Ground-state conditions on ⟨Z⟩ for the spin-1/2 XY model in a field on the anisotropic kagome lattice, J = (−1, 0.3), h = 0.8

Spins 1/2 with Pauli matrices X, Y, Z sit on the infinite anisotropic kagome lattice. Its 2D cell has three sites (A, B1, B2), and B1(0,1) is B1 shifted by (0,1) cells. Each cell's six bonds form two symmetry classes:
class 1, J₁ = −1: A–B1, A–B1(0,1), A–B2, A–B2(−1,1) (making a connected net)
class 2, J₂ = 0.3: B1–B2, B1–B2(−1,0) (making chains)
H = Σ J (XᵢXⱼ + YᵢYⱼ) − h Σ Zᵢ counts each bond once, with h = 0.8. Bound m(B), the mean of ⟨Z⟩ over the B sites, from both sides, for every periodic state that has the least energy per site, e.

Bounds and ranges are rounded outwards (lower ends down, upper ends up), and a tiny safety margin can shift even round values. Widths and percentages come from the printed numbers.

Let t₁, t₂ be the means of ⟨XX + YY⟩ over each class and m(A), m(B) those of ⟨Z⟩ over each letter's sites. Then e = −(4/3)t₁ + 0.2 t₂ − (4/15)m(A) − (8/15)m(B). Averaged over spin rotations about z, a bond has ⟨XX⟩ = ⟨YY⟩ = t/2. A ground state is stationary, ⟨[H, O]⟩ = 0 for any local O. It is also stable, ⟨P†[H, P]⟩ ≥ 0, as no local operator P can lower its energy (Bratteli–Kishimoto–Robinson). Both conditions are linear in the state, so they survive averaging over symmetries.

Call B1 site 0 and its neighbours A, A(0,−1), B2, B2(−1,0) sites 1 to 4. Then
  [H, X₀]/2i = −0.8 Y₀ + Z₀Y₁ + Z₀Y₂ − 0.3 Z₀Y₃ − 0.3 Z₀Y₄
  [H, Y₀]/2i = 0.8 X₀ − Z₀X₁ − Z₀X₂ + 0.3 Z₀X₃ + 0.3 Z₀X₄
For P = aX₀ + ibY₀, stability reads a²(0.8 m(B) + t₁ − 0.3 t₂) + 2ab(−0.8) + b²(0.8 m(B) + t₁ − 0.3 t₂) ≥ 0 for all real a and b. In particular a = ±b gives 1.6 m(B) + 2t₁ − 0.6 t₂ − 1.6 ≥ 0 and 1.6 m(B) + 2t₁ − 0.6 t₂ + 1.6 ≥ 0.
Stationarity of Y₀X₁, with equivalent strings merged and B1(0,1) as site 5 and B2(−1,1) as site 6, is
  −m(B) + m(A) + ⟨Y₀Z₁Y₃⟩ + ⟨Y₀Z₁Y₅⟩ + ⟨Y₀Z₁Y₆⟩ − ⟨Z₀X₁X₂⟩ + 0.3 ⟨Z₀X₁X₃⟩ + 0.3 ⟨Z₀X₁X₄⟩ = 0.

Any state bounds e from above. These repeat a unit along the given cell vectors, perhaps with commuting or disjoint gates on top, so that interval arithmetic can evaluate them on the infinite lattice.
optimized unit | repeated by | e ≤
three unentangled spins | (1,0) (0,1) | −1.3018
three spins with 6 commuting gates exp(−iθSᶻSᶻ), one a bond, in local axes | (1,0) (0,1) | −1.4477
one 15-site cluster | (2,−3) (1,1) | −1.4327
one 12-site cluster joined by three 4-site gates | (2,−2) (1,1) | −1.4810

The matrix ⟨P†Q⟩ over any list of operators is positive semidefinite in every state. A ground state averaged over symmetries keeps its energy, so entries can be equated under translations and 4 point operations, and many vanish or coincide by spin symmetries and time reversal. Optimizing over the remaining entries, or moments, is a semidefinite program, whose dual certificate is verified in interval arithmetic. Lists are centred on A and B1, with 1 included, and reach is the sum of an operator's sites' distances from the centre, in bonds. This positivity uses X, Y, Z to reach 3 (81+81); H's own bond strings to reach 4 (36+36); other Pauli strings on bonds to reach 2 (42+42); products of spins two steps apart to reach 2 (108+108). Stability uses X, Y, Z to reach 2 (39+39); bond strings to reach 1 (36+36). The equations come from those short products O of two listed operators whose commutator needs no new moment. Each row minimizes and maximizes m(B), and also e where no trial energy is assumed.
row | constraints | moments | equations | m(B) | width, of the possible 2 | e | seconds for m(B)
1 | positivity, and e at most the unentangled state's | 1142 | 0 | −0.173 to 0.847 | 51% | ≥ −1.5409 | 3
2 | positivity, and e at most the best trial state's | 1142 | 0 | 0.209 to 0.702 | 25% | ≥ −1.5409 | 3
3 | positivity and stationarity, with no trial state | 1142 | 14 | −1.000 to 1.000 | 100% | −1.5398 to 1.8564 | 2
4 | row 3, and stability for P on one site | 1142 | 14 | −0.145 to 1.000 | 57% | −1.5398 to −0.7999 | 3
5 | row 3, and stability for sums of one-site operators | 1169 | 17 | −0.126 to 0.884 | 51% | −1.5398 to −0.7999 | 3
6 | row 5, with bond strings in those sums | 1368 | 62 | 0.079 to 0.730 | 33% | −1.5398 to −0.8949 | 5
7 | row 6 without stationarity | 1368 | 0 | 0.052 to 0.738 | 34% | −1.5409 to −0.8806 | 5
8 | row 6, and e at most the best trial state's | 1368 | 62 | 0.266 to 0.642 | 19% | ≥ −1.5398 | 4
9 | row 8 with longer lists | 3285 | 194 | 0.329 to 0.620 | 15% | ≥ −1.5254 | 48

Row 9 takes other Pauli strings on bonds to reach 4 (126+126); three-spin products to reach 2 (162+162) for positivity and X, Y, Z to reach 3 (81+81); bond strings to reach 2 (54+54) for stability. The trial energy alone (row 2) leaves a window of 0.493, stability and stationarity alone (row 6) leave 0.651, and together (row 8) they leave 0.376. With no wavefunction at all, the conditions prove e ≤ −0.8949, which is weaker than even the unentangled state.

The rows' certificates aren't printed. Row 9 gives the best lower bound on e, and a trial state the best upper one. So −1.5254 ≤ e ≤ −1.4810, which is 0.1792 to 0.2236 below the unentangled state's −1.3018. Diagonalizing 12 sites with periods (2,0) (1,−2) gives an uncertified −1.5395, which the lower bound rules out for the infinite lattice.
The result is 0.329 ≤ m(B) ≤ 0.620, from row 9. The unentangled state has 0.489, and the best trial state has 0.493. Row 8 also bounds other symmetry-averaged means:
mean | proved range
t₁ | 0.877 to 1.117
t₂ | 0.229 to 0.879
m(A) | −0.125 to 0.221
XX on A–B1(1,0) (2 steps apart) | −0.074 to 0.447
XX on A–A(0,1) (2 steps apart) | 0.139 to 0.485
XX on A–A(1,0) (3 steps apart) | −0.297 to 0.568

At other fields, row 6 needs no trial state to give:
h | m(B) | e | width of e's range, relative to its lower end
0.2 | −0.634 to 0.660 | −1.3851 to −0.5997 | 57%
0.4 | −0.517 to 0.678 | −1.4207 to −0.6394 | 55%
0.6 | −0.190 to 0.702 | −1.4740 to −0.7308 | 50%
1 | 0.266 to 0.766 | −1.6142 to −1.1020 | 32%
1.2 | 0.383 to 0.809 | −1.6960 to −1.2839 | 24%
1.6 | 0.516 to 0.896 | −1.8854 to −1.6135 | 14%